Bound states of a network with nine attractive vertices and one lead

The wires are AB, AM, BC, CD, CE, DE, DF, DG, FH, GH, GI, HJ, IK, KL, LM of length 1. A half-infinite lead starts at D. A continuous ψ has the energy ∫ψ′² + Σαψ(vertex)², with α = −1 at A, B, D, E, G, I, K, L and M; α = 0 at C, H and J; α = 2 at F. Count the levels λ = −κ² below the continuum, and bound them.

Bounds on λ and κ are rounded outwards (lower ones down, upper ones up), and for the supersolution κ coth κℓ is rounded down and κ/sinh κℓ up. Percentages and factors come from the printed bounds, and are rounded up.

For given vertex values, named after the vertices, the least energy is approached with ψ linear on the wires and nearly constant on the leads:

A² + B² + 3C² + 3D² + E² + 4F² + 2G² + 3H² + I² + J² + K² + L² + M² − 2AB − 2AM − 2BC − 2CD − 2CE − 2DE − 2DF − 2DG − 2FH − 2GH − 2GI − 2HJ − 2IK − 2KL − 2LM
= (J − H)² + (A − B − M)² + (E − C − D)² + 2(C − B/2 − D)² − (1/2)(B + 2D + 2M)² + 4(F − D/4 − H/4)² + (7/4)(H − D/7 − 4G/7)² + (12/7)(D − 2G/3 + 7M/6)² + (2/3)(G − 3I/2 + 2M)² − (1/2)(I + 2K − 4M)² + 3(K − L/3 − 4M/3)² + (2/3)(L − 7M/2)² − (17/2)M².

With three negative squares, there are exactly three negative levels.

Cutting every wire at its midpoint lowers all levels, and forcing ψ = 0 at a vertex's neighbours raises the lowest. Either way, each attractive vertex is left at the centre of a star, whose κ solves one equation.

vertex | cut star | pinned star
A, B, E, I, K, L, M | κ[2 tanh(κ/2)] = 1, κ ≤ 1.044 | unbound: Σ1/ℓ = 2 ≥ 1
D | κ[1 + 4 tanh(κ/2)] = 1, κ ≤ 0.504 | unbound: Σ1/ℓ = 4 ≥ 1
G | κ[3 tanh(κ/2)] = 1, κ ≤ 0.84 | unbound: Σ1/ℓ = 3 ≥ 1

So λ₁ ≥ −1.09. No pinned star binds, though the network does.

For given vertex values, the least energy plus κ²∫ψ² is a quadratic form. Its matrix Q has the diagonal α + κ×(leads) + Σκ coth κℓ and the off-diagonals −κ/sinh κℓ. At κ = 0.98, (κ coth κℓ, κ/sinh κℓ) is (1.301, 0.857) for ℓ = 1. Rounded down and applied to (42, 28, 10, 6, 9, 2, 12, 4, 30, 3, 43, 50, 50), Q gives

A: 1.602×42 − 0.857×(28 + 50) = 0.438
B: 1.602×28 − 0.857×(42 + 10) = 0.292
C: 3.903×10 − 0.857×(28 + 6 + 9) = 2.179
D: 5.184×6 − 0.857×(10 + 9 + 2 + 12) = 2.823
E: 1.602×9 − 0.857×(10 + 6) = 0.706
F: 4.602×2 − 0.857×(6 + 4) = 0.634
G: 2.903×12 − 0.857×(6 + 4 + 30) = 0.556
H: 3.903×4 − 0.857×(2 + 12 + 3) = 1.043
I: 1.602×30 − 0.857×(12 + 43) = 0.925
J: 1.301×3 − 0.857×4 = 0.475
K: 1.602×43 − 0.857×(30 + 50) = 0.326
L: 1.602×50 − 0.857×(43 + 50) = 0.399
M: 1.602×50 − 0.857×(42 + 50) = 1.256

Such a positive vector with no negative row (a supersolution) makes Q positive semidefinite, so λ₁ ≥ −0.9604. In general Q has one negative pivot for each level below −κ². Take the pivots from A to M.

At κ = 0.968 they are 1.59, 1.12, 3.23, 4.92, 1.12, 4.41, 2.69, 3.42, 1.29, 1.07, 1.01, 0.861, 0.0041, and at 0.967 the negative one is M's −0.0030, so −0.9371 ≤ λ₁ ≤ −0.9350.
At κ = 0.681 they are 1.30, 0.639, 2.11, 3.87, 0.433, 3.84, 1.94, 2.67, 0.765, 0.790, 0.123, −5.70, 0.0064, and at 0.68 the negative ones are L's −6.2 and M's −0.020, so −0.4638 ≤ λ₂ ≤ −0.4624.
At κ = 0.484 they are 1.15, 0.352, 0.599, 2.25, −3.19, 4.10, 2.18, 2.57, 0.657, 0.677, −0.336, 3.91, 0.0010, and at 0.483 the negative ones are E's −3.3, K's −0.34 and M's −0.012, so −0.23426 ≤ λ₃ ≤ −0.23328.

Against those upper bounds, κ² of the deepest cut stars overstates the binding energies by at most 17%, a factor of 2.4 and a factor of 4.7, and the supersolution, with κ set just above the numerical ground state's, overstates the first by at most 2.8%.

With R the inverse of the zero-energy form's matrix, changing one α by −1/Rᵥᵥ makes that form singular, and a level passes through zero.

vertex | α | Rᵥᵥ | the count becomes
A | −1 | −4/17 | 2 for α ≥ 13/4
B | −1 | 1/17 | 4 for α < −18
C | 0 | −2/17 | 2 for α ≥ 17/2
D | −1 | −13/68 | 2 for α ≥ 55/13 ≈ 4.23
E | −1 | −9/68 | 2 for α ≥ 59/9 ≈ 6.56
F | 2 | 4/17 | 4 for α < −9/4
G | −1 | 1/17 | 4 for α < −18
H | 0 | 35/68 | 4 for α < −68/35 ≈ −1.94
I | −1 | −2/17 | 2 for α ≥ 15/2
J | 0 | 103/68 | 4 for α < −68/103 ≈ −0.660
K | −1 | −4/17 | 2 for α ≥ 13/4
L | −1 | 1/17 | 4 for α < −18
M | −1 | −2/17 | 2 for α ≥ 15/2